A sum of squares for two coupled anharmonic coordinates

(a) A particle in two dimensions has H = −∇² + V with V = 9x⁴ + x³y/2 + 9y⁴ + 2xy² (ħ²/2m = 1). E₀ is its lowest energy. Enclose E₀ between a sum of squares and a Gaussian.
(b) As in (a), with V = 9x⁴ + x³y/2 + 9y⁴ + 9xy².

Bounds are rounded outwards (lower ones down, upper ones up). Gaps and percentages come from the rounded numbers as printed.

(a) For any real vector field W, H = ΣAᵢ†Aᵢ + U with Aᵢ = ∂ᵢ + Wᵢ and U = V + div W − |W|². So E₀ ≥ min U.

W = (2x, 2y) has div W = 4 and |W|² = 4x² + 4y², so
  U = 9x⁴ + x³y/2 + 9y⁴ + 2xy² − 4x² − 4y² + 4
    = 9(x² + xy/36 − y²/18 − 5/18)² + (323/36)(xy/646 + y² + 36x/323 − 77/323)² + (1283/1292)(xy − 2x/1283 + 94/1283)² + (1140/1283)(x + 51/190)² + 259/95
and E₀ ≥ 259/95 > 2.72.

W = (2x + 1/8, 2y) has div W = 4 and |W|² = 4x² + 4y² + x/2 + 1/64, so
  U = 9x⁴ + x³y/2 + 9y⁴ + 2xy² − 4x² − 4y² − x/2 + 255/64
    = 9(x² + xy/36 − y²/36 − 1/4)² + (1295/144)(xy/1295 + y² + 144x/1295 − 297/1295)² + (1277/2590)(xy − 2x/1277 + 166/1277)² + (993/2554)(x − 35/662)² + 62269/21184
and E₀ ≥ 62269/21184 > 2.93.

Upper bound. Let ψ² be Gaussian with covariance C = [[α, κ], [κ, β]] and mean (x₀, y₀), so that its kinetic energy is tr C⁻¹/4. Here ⟨V⟩ = 9x₀⁴ + 54x₀²α + 27α² + x₀³y₀/2 + 3x₀²κ/2 + 3x₀y₀α/2 + 3ακ/2 + 9y₀⁴ + 54y₀²β + 27β² + 2x₀y₀² + 2x₀β + 4y₀κ. With α = 1/6, β = 1/6, κ = 0, x₀ = 0 and y₀ = 0, E₀ ≤ (3/2 + 3/2) + (3/4 + 3/4) = 9/2 = 4.5.

So 2.93 ≤ E₀ ≤ 4.50, a gap of 36% of the zero-point energy (4.41). Numerically (uncertified) E₀ ≈ 4.406. On the same scale the lower bounds 2.72 and 2.93 miss it by 38% and 33%, and the upper by 2.1%.

(b) W = (x, y) has div W = 2 and |W|² = x² + y², so
  U = 9x⁴ + x³y/2 + 9y⁴ + 9xy² − x² − y² + 2
    = 9(x² + xy/36 − y²/6 − 1/6)² + (35/4)(xy/210 + y² + 12x/35 − 1/7)² + (419/140)(xy − 2x/419 + 210y/419 + 20/1257)² + (407/419)(x + 3y/407 + 49/111)² + (101/407)(y − 11/101)² + 1253/909
and E₀ ≥ 1253/909 > 1.37.

W = (2x + 1/2, 2y) has div W = 4 and |W|² = 4x² + 4y² + 2x + 1/4, so
  U = 9x⁴ + x³y/2 + 9y⁴ + 9xy² − 4x² − 4y² − 2x + 15/4
    = 9(x² + xy/36 − y²/12 − 11/36)² + (143/16)(xy/429 + y² + 56x/143 − 131/429)² + (427/286)(xy − x/183 + 286y/427 + 71/1281)² + (71/549)(x + 3y/71 + 38/71)² + (164/497)(y − 29/164)² + 83/41
and E₀ ≥ 83/41 > 2.02.

W = (2y² + 7x/3, 5y/3) has div W = 4 and |W|² = 4y⁴ + 28xy²/3 + 49x²/9 + 25y²/9, so
  U = 9x⁴ + x³y/2 + 5y⁴ − xy²/3 − 49x²/9 − 25y²/9 + 4
    = 9(x² + xy/36 − y²/36 − 49/162)² + (719/144)(xy/719 + y² − 2006/6471)² + (709/1438)(xy − 719y/2127 + 671/4254)² + (704/6381)(y + 61/256)² + 222145/82944
and E₀ ≥ 222145/82944 > 2.67.

Upper bound. Here ⟨V⟩ = 9x₀⁴ + 54x₀²α + 27α² + x₀³y₀/2 + 3x₀²κ/2 + 3x₀y₀α/2 + 3ακ/2 + 9y₀⁴ + 54y₀²β + 27β² + 9x₀y₀² + 9x₀β + 18y₀κ. With α = 1/6, β = 1/6, κ = 0, x₀ = 0 and y₀ = 0, E₀ ≤ (3/2 + 3/2) + (3/4 + 3/4) = 9/2 = 4.5.

So 2.67 ≤ E₀ ≤ 4.50, a gap of 41% of the zero-point energy (4.44). Numerically (uncertified) E₀ ≈ 4.292. On the same scale the lower bounds 1.37, 2.02 and 2.67 miss it by 66%, 51% and 37%, and the upper by 4.7%.